How low can the lattice energy of rigid-ion RbVO₃ be, over all crystal structures?

Ions are modelled as classical hard spheres with central point charges: Rb⁺ of radius 1.5 Å, V⁵⁺ of radius 0.45 Å and O²⁻ of radius 1.4 Å. Two ions that don't overlap have the energy Z_i Z_j/r, with r in Å, so the unit is e²/(4πε₀ Å), about 14.4 eV. The radii only define a model, which needn't reproduce a real compound. Bound E₀, the infimum of the Ewald energy per formula unit over all periodic arrangements with the composition RbVO₃, at any density and with any cell.

Bounds are rounded outwards (lower ones down, upper ones up). Gaps come from the printed bounds.

Onsager spreads each charge over its ion's surface. By Newton's theorem no pair energy changes, and the total with the self-energies Z²/(2R) is a nonnegative field energy. So E₀ ≥ −(1/1.5 + 25/0.45 + 12/1.4)/2 ≈ −(0.6667 + 55.5556 + 8.5714)/2 ≥ −32.4. Shells of like sign may overlap, since that only lowers their repulsion. So the cations' shells can grow by δ if the anions' shrink by δ. The best δ solves 1/(1.5 + δ)² + 25/(0.45 + δ)² = 12/(1.4 − δ)², and δ = 0.65 gives E₀ ≥ −(1/2.15 + 25/1.1 + 12/0.75)/2 ≈ −(0.4651 + 22.7273 + 16)/2 ≥ −19.60.

The contact distances are Rb–Rb 3, Rb–V 1.95, Rb–O 2.9, V–V 0.9, V–O 1.85, O–O 2.8, and the radius ratios are 1.07 and 0.32. Each structure type (or its antitype) below has its free parameters tuned within a range and is shrunk until ions touch. Only the nearest shells are listed.
type | O around Rb | O around V | touching, to 0.5% | volume (Å³) | E, at most
cubic perovskite | 12 at 2.90, 24 at 5.02 | 6 at 2.05, 24 at 4.59 | Rb–O | 69.0 | −14.27
tilted perovskite (c/a = 2.38) | 9 at 2.90, 3 at 3.02 | 6 at 2.07, 6 at 4.56 | Rb–O | 71.1 | −14.12
ilmenite (c/a = 3.5) | 6 at 2.91–2.94, 3 at 4.02 | 3 at 1.85, 3 at 2.53 | Rb–O, V–O, O–O | 93.8 | −13.78
BaNiO₃ (c/a = 0.7) | 6 at 3.23, 6 at 3.35 | 6 at 1.99, 6 at 3.86 | O–O | 89.8 | −13.14
The first is Pm-3m with a = 4.101, Rb at (0, 0, 0), V at (1/2, 1/2, 1/2), O at (0, 1/2, 1/2).
The cubic perovskite type lies 5.33 above the better smearing bound. Overlapping shells account (from unrounded values) for under 0.1% (Rb–Rb), and field energy for the rest.

More generally, replace each pair energy by a smooth h_ij(r) that is no larger beyond contact. If the matrix of Fourier transforms ĥ_ij(k) is positive semidefinite, the sum of h over all pairs and self-pairs is a sum of squares over k, so E₀ ≥ −[h_RbRb(0) + h_VV(0) + 3h_OO(0)]/2. A semidefinite program takes h_ij as a Gaussian-smoothed pair energy plus a polynomial in r² times a Gaussian, and interval arithmetic verifies it. Its dual is the relaxed optimum, a set of neighbour shells (uncertified, and counted only above 0.02 neighbours) that no crystal need have. Gaps are relative to the best lattice energy found.
method | O touching Rb | O touching V | h_RbRb(0), h_VV(0), h_OO(0) | lower bound | gap | seconds (per Gaussian width)
ionic radii | – | – | 0.667, 55.556, 2.857 | −32.4 | 127% | –
shifted radii | – | – | 0.465, 22.727, 5.333 | −19.60 | 37% | –
degree 3 | 0 | 7.08 | 0.477, 15.923, 5.455 | −16.39 | 15% | 0.8
degree 7 | 1.1 | 6.48 | 0.393, 16.366, 5.055 | −15.97 | 12% | 1.3
degree 15 | 1.18 | 6.42 | 0.387, 16.327, 5.048 | −15.93 | 12% | 2.7
degree 23 | 1.18 | 6.42 | 0.387, 16.329, 5.047 | −15.93 | 12% | 5.4
So −15.93 ≤ E₀ ≤ −14.27.

nearest shells | relaxed optimum | cubic perovskite type
Rb around Rb | 3.75 at 6.57, 7.1 at 7.93 | 6 at 4.10, 12 at 5.80
V around Rb | 1.39 at 4.49, 0.88 at 6.79 | 8 at 3.55, 24 at 6.80
O around Rb | 1.18 at 2.90, 3.13 at 4.84 | 12 at 2.90, 24 at 5.02
V around V | 9.02 at 3.47, 5.32 at 4.28 | 6 at 4.10, 12 at 5.80
O around V | 6.42 at 1.85, 25.1 at 3.78 | 6 at 2.05, 24 at 4.59
O around O | 12.4 at 2.80, 12.4 at 4.26 | 8 at 2.90, 6 at 4.10
Without the hard cores between like charges, the bound falls to −17.56, and the optimum has O–O pairs at 2.01.